Ground state of 9 particles with the Coulomb repulsion 1/r in a 2D quartic trap

9 identical classical particles move in 2 dimensions, each with the energy U = ρ⁴/4 at distance ρ from the centre. Each of the 36 pairs adds v = 1/r, with r the straight-line distance. Enclose the lowest energy E₀ over all configurations.

Bounds, including the cost of any other n, are rounded outwards (lower ones down, upper ones up). Gaps come from the printed bounds.

The tangent in r² at r = 1.83 gives v ≥ 0.81967 − 0.081587r² (rounded outwards). As Σ_pairs r² ≤ 9 Σρ², each particle is left with U − 0.734283ρ² ≥ −0.53918, and E₀ ≥ 24.65. A regular 9-gon at ρ = 1.27 has the distances 0.869, 1.633, 2.2, 2.501. Unrounded, they give v = 1.151104, 0.6124897, 0.4546065, 0.3997743, with U = 0.6503616, so E₀ ≤ 29.416.

The best of 600 numerical descents (8 mirror lines), with its particles grouped by ρ, and with distances and energies from the unrounded positions:
particles | ρ | azimuths φ (°) | nearest r | ΣU | Σv within
1 | 0 | – | 1.306 | 0 | 0
8 | 1.306 | 0 45 90 135 180 225 270 315 | 1 | 5.825074 | 17.176482
Pairs between rows add 6.123816. The total, verified and rounded up, gives E₀ ≤ 29.12538.

Let K(x, x′) = Σ_m K_m(ρ, ρ′) cos m(φ − φ′). If each K_m is a positive semidefinite form in a few functions of ρ, then Σ_ij K, with i = j included, is a sum of squares. Subtracting it and sharing the one-body terms among the pairs gives E₀ ≥ 36 min [v − 2K(x, x′) + W(x) + W(x′)] with W = [U − K(x, x)]/8. With functions adapted to the trial configuration above, a semidefinite program picks K at sampled positions, and the minimum is then bounded rigorously on small cells, and far out by the growth of U. Its dual, the relaxed optimum, is a pair distribution that no configuration need have. The table gives its (uncertified) particle count and mean ρ in zones cut midway between the rows above, omitting zones with under 0.01 and merging neighbours whose means nearly coincide. Gaps are relative to 9a|v′(a)| = 9.00, with a = 1.00 the median nearest distance.
functions for m = 0, 1, … | relaxed optimum | lower bound | gap | seconds
2 1 1 | 9 at 1.23 | 26.87 | 25% | 6.2
3 2 1 1 1 | 0.35 at 0.44, 8.65 at 1.25 | 28.698 | 4.7% | 7.5
4 3 2 2 2 1 1 | 1.01 at 0.22, 7.99 at 1.31 | 29.11698 | 0.093% | 10
6 4 4 3 3 2 2 2 1 1 | 1 at ≈0, 8 at 1.31 | 29.12359 | 0.020% | 10

A harmonic costs nothing on a thin ring where its own sum vanishes. On the trial's largest row, the unrounded angles give Σ_ij cos m(φ − φ′) = 0, 0, 0, 0, 0, 0, 0, 64, 0 for m = 1 to 9. Most of the best kernel's gap of 0.00179 is lost in passing from sampled positions to whole cells.

The number n of particles with ρ < 0.625 is 1 in the trial and 1 in the best kernel's relaxed optimum. Once n is fixed, pairs with two, one or no particles there can have separate minima. For n = 1 a new kernel gives 8 × 0.82536264 + 28 × 0.80434077 ≥ 29.12444. One more kernel is made for n = 0 and one for n = 2 to 9 together (32 s in all), and each n takes the best bound from any kernel, the earlier ones included:
n | E, at least
0 | 29.31093
1 | 29.12444
2 | 29.42433
3 | 29.77022
4 to 9 | 30.13353
Every ground state thus has n = 1, and any other n costs at least 0.18 more. In all, 29.12444 ≤ E₀ ≤ 29.12538, a gap of 0.010% against the tangent's 50%.